Delsarte–Yudin bounds for 134 particles on the sphere S² with the exponential repulsion exp(−6r)

N = 134 classical particles lie on the unit sphere in ℝ³, and r is the chord between two. The energy E sums exp(−6r) over all 8911 pairs, and E₀ is its minimum.

Bounds are rounded outwards (lower ones down, upper ones up). Gaps come from the printed bounds.

Write exp(−6r) as f(t), with t = x·y = 1 − r²/2. The zonal polynomials of S² are P₁ = t, P₂ = (3t² − 1)/2, P₃ = (5t³ − 3t)/2, P₄ = (35t⁴ − 30t² + 3)/8, P₅ = (63t⁵ − 70t³ + 15t)/8, P₆ = (231t⁶ − 315t⁴ + 105t² − 5)/16, P₇ = (429t⁷ − 693t⁵ + 315t³ − 35t)/16, … By the addition theorem, each structure factor S_k = 1 + (1/67) Σ_pairs P_k(t) is a sum of squares. For h = Σ c_k P_k,
E = 8978 c₀ − 67 h(1) + Σ_pairs (f − h) + 67 Σ_(k≥1) c_k S_k,
so E₀ ≥ 8978 c₀ − 67 h(1) if h ≤ f and c₁, c₂, … ≥ 0.

Where should h touch f? The uniform moments are ⟨t^j⟩ = 0, 1/3, 0, 1/5, 0, 1/7, 0, 1/9, 0, … If S₁ to S_m vanished, a particle's 133 partners would have Σ t^j = 134⟨t^j⟩ − 1 = −1, 131/3, −1, 129/5, −1, 127/7, −1, 125/9, −1, … up to j = m. Rule m, the Gauss or Radau quadrature for these sums, puts w partners at each root t of a polynomial. As f's derivatives are nonnegative, its Hermite interpolant there is an h ≤ f. Each has c_k ≥ 0, and proves E₀ ≥ 67 Σ w f. The last column is the rule's own 1 + Σ w P_(m+1)(t), which no real configuration can make negative. The table skips some m, and its entries are calculated from the unrounded t and w.
m | polynomial | t (w) | f(t) | lower bound | S_(m+1)
1 | 133t + 1 | −0.008 (133) | 0.0002000 | 1.7 | −65
2 | (t + 1)(99t − 32) | −1 (33.24), 0.323 (99.76) | 6.144×10⁻⁶, 0.0009298 | 6.2 | −72
3 | 195t² + 3t − 64 | −0.581 (66.48), 0.565 (66.52) | 2.328×10⁻⁵, 0.003717 | 16.6 | −50
4 | (t + 1)(160t² − 61t − 32) | −1 (14.77), −0.296 (68.13), 0.677 (50.1) | 6.144×10⁻⁶, 6.391×10⁻⁵, 0.008033 | 27.2 | −54
7 | 2065t⁴ + 70t³ − 1740t² − 30t + 171 | −0.862 (23.1), −0.346 (43.31), 0.328 (43.33), 0.846 (23.26) | 9.354×10⁻⁶, 5.310×10⁻⁵, 0.0009550, 0.03572 | 58.5 | −36
14 | degree 8 | −1 (2.06), −0.889 (12.24), …, 0.448 (22.97), 0.748 (16.63), 0.934 (8.24) | 6.144×10⁻⁶, 8.611×10⁻⁶, …, 0.001832, 0.01407, 0.1136 | 81.86 | −25
20 | degree 11 | −1 (1.03), −0.944 (6.22), …, 0.637 (14.11), 0.822 (10.46), 0.946 (6.06) | 6.144×10⁻⁶, 7.272×10⁻⁶, …, 0.006032, 0.02779, 0.1384 | 83.676 | −2.2
21 | degree 11 | −0.986 (2.43), −0.921 (6.41), …, 0.638 (14.03), 0.822 (10.43), 0.946 (6.05) | 6.403×10⁻⁶, 7.802×10⁻⁶, …, 0.006079, 0.02787, 0.1385 | 83.678 | 19
At m = 22, the rule has a root outside (−1, 1). Rule 21 has S₂₃ = 13, S₂₄ = −15, S₂₅ = 1.3, S₂₆ = −1.3, S₂₇ = −0.37.

For an explicit h of degree 7, round the nodes to −0.9, −0.9, −0.3, −0.3, 0.3, 0.3, 0.8, 0.8 (doubled where h is tangent). Calculated unrounded and shown to 5 decimals, f's divided differences are
order 0: 0.00001, 0.00001, 0.00006, 0.00006, 0.00083, 0.00083, 0.02249, 0.02249
order 1: 0.00003, 0.00009, 0.00023, 0.00127, 0.00419, 0.04333, 0.21335
order 2: 0.00011, 0.00024, 0.00173, 0.00486, 0.07828, 0.34004
order 3: 0.00022, 0.00124, 0.00522, 0.06675, 0.52353
order 4: 0.00086, 0.00331, 0.05593, 0.41526
order 5: 0.00205, 0.03095, 0.32666
order 6: 0.017, 0.17394
order 7: 0.09232
h = 0.00001 + 0.00003(t + 0.9) + 0.00011(t + 0.9)² + 0.00022(t + 0.9)²(t + 0.3) + 0.00086(t + 0.9)²(t + 0.3)² + 0.00205(t + 0.9)²(t + 0.3)²(t − 0.3) + 0.017(t + 0.9)²(t + 0.3)²(t − 0.3)² + 0.09232(t + 0.9)²(t + 0.3)²(t − 0.3)²(t − 0.8)
= −0.00018 + 0.0006t + 0.01154t² + 0.01056t³ − 0.06057t⁴ − 0.04212t⁵ + 0.10932t⁶ + 0.09232t⁷
= 0.00717 + 0.01965 P₁ + 0.02514 P₂ + 0.02467 P₃ + 0.02023 P₄ + 0.01359 P₅ + 0.00757 P₆ + 0.00344 P₇.
Here f − h = (t + 0.9)²(t + 0.3)²(t − 0.3)²(t − 0.8)² f⁽⁸⁾(ξ)/40320 ≥ 0, h(1) = 0.1215 and E₀ ≥ 56.

Rule 21 violates S₂₄ ≥ 0. Linear programs go further, with h ≤ f proved in interval arithmetic.
degree | k > 21 held at S_k ≈ 0 | nearest shells t (w) with w ≥ 0.01, uncertified | lower bound | next S_k ≤ −0.002 (k ≤ 52) | seconds
24 | 24 | 0.639 (13.97), 0.822 (10.41), 0.946 (6.05) | 83.679 | S₂₅ = −9.0 | 0.1
25 | 23, 24, 25 | 0.64 (13.87), 0.822 (10.39), 0.946 (6.05) | 83.680 | S₂₆ = −9.9 | 0.2
26 | 24, 25, 26 | 0.644 (13.44), 0.823 (10.29), 0.946 (6.03) | 83.685 | S₂₇ = −8.5 | 0.2
27 | 23, 24, 25, 26, 27 | 0.649 (12.81), 0.824 (10.2), 0.946 (6.02) | 83.688 | S₂₈ = −13 | 0.2
52 | 23, 24, 25, 26, 27, 28, 29, 30, 31, 32, 33, 34, 35, 36, 39, 40, 41, 42, 45, 46, 47, 48, 49, 50, 51, 52 | 0.792 (5.66), 0.843 (5.58), 0.946 (5.88) | 83.7220 | – | 0.6

The best of 887 numerical descents has, numerically, the point group C2, 67 kinds of site and the Delaunay coordinations 5 (×12), 6 (×122), with t from −0.999 to 0.955. Its verified energy gives 83.7220 ≤ E₀ ≤ 83.8193. Random positions average 123.75, so the correlation energy (the amount that the upper bound saves) is 39.93. Relative to the correlation energy, the gap is 206% at degree 1, 194% at 2, 168% at 3, 142% at 4, 63% at 7, 4.9% at 14, 0.36% at 20, 0.35% at 21, 0.35% at 24, 0.35% at 25, 0.34% at 26, 0.33% at 27 and 0.24% at 52.

Of the remaining gap of 0.0973, Σ (f − h) supplies 42.6% (all shares are uncertified, and from unrounded values). Here the trial's pairs are assigned to the relaxed optimum's nearest shell in t, for the first 7 of 24:
r | partners, relaxed | partners, trial | share of gap
0.327 | 5.88 | 5.91 | 39.3%
0.561 | 5.58 | 5.94 | 2.6%
0.646 | 5.66 | 5.49 | 0.4%
0.842 | 10.3 | 10.39 | 0.3%
0.946 | 5.28 | 5.73 | under 0.1%
1.081 | 5.82 | 4.54 | under 0.1%
1.120 | 8.20 | 9.28 | under 0.1%
The S_k supply 57.4%, with 32.2% from those that the next table leaves out. Forbidding P_k at degree 52 adds the last column to the relative gap. A 0 means zero within the solvers' tolerance.
k | c_k | relaxed S_k | trial S_k | share of gap | loss
1 | 0.0344 | 0 | 1.0×10⁻¹⁰ | under 0.1% | 209%
2 | 0.0483 | 0 | 4.4×10⁻⁶ | under 0.1% | 199%
17 | 0.00119 | 0 | 0.089 | 7.3% | 1.3%
19 | 0.000258 | 0 | 0.064 | 1.1% | 0.27%
20 | 7.15×10⁻⁵ | 0 | 1.5 | 7.3% | 0.027%
21 | 0 | 8.2 | 9.7 | 0% | 0
22 | 0 | 10 | 3.7 | 0% | 0
23 | 3.72×10⁻⁵ | 0 | 1.1 | 2.9% | 0.025%
24 | 8.62×10⁻⁵ | 0 | 1.1 | 6.6% | 0.060%

No slack term can exceed the gap, so a ground state has every r ≥ 0.12 (by interval bounds on the last f − h; the trial's least is 0.299) and S₁ ≤ 0.0973/(67c₁) ≤ 0.043, or |Σx| ≤ 2.5.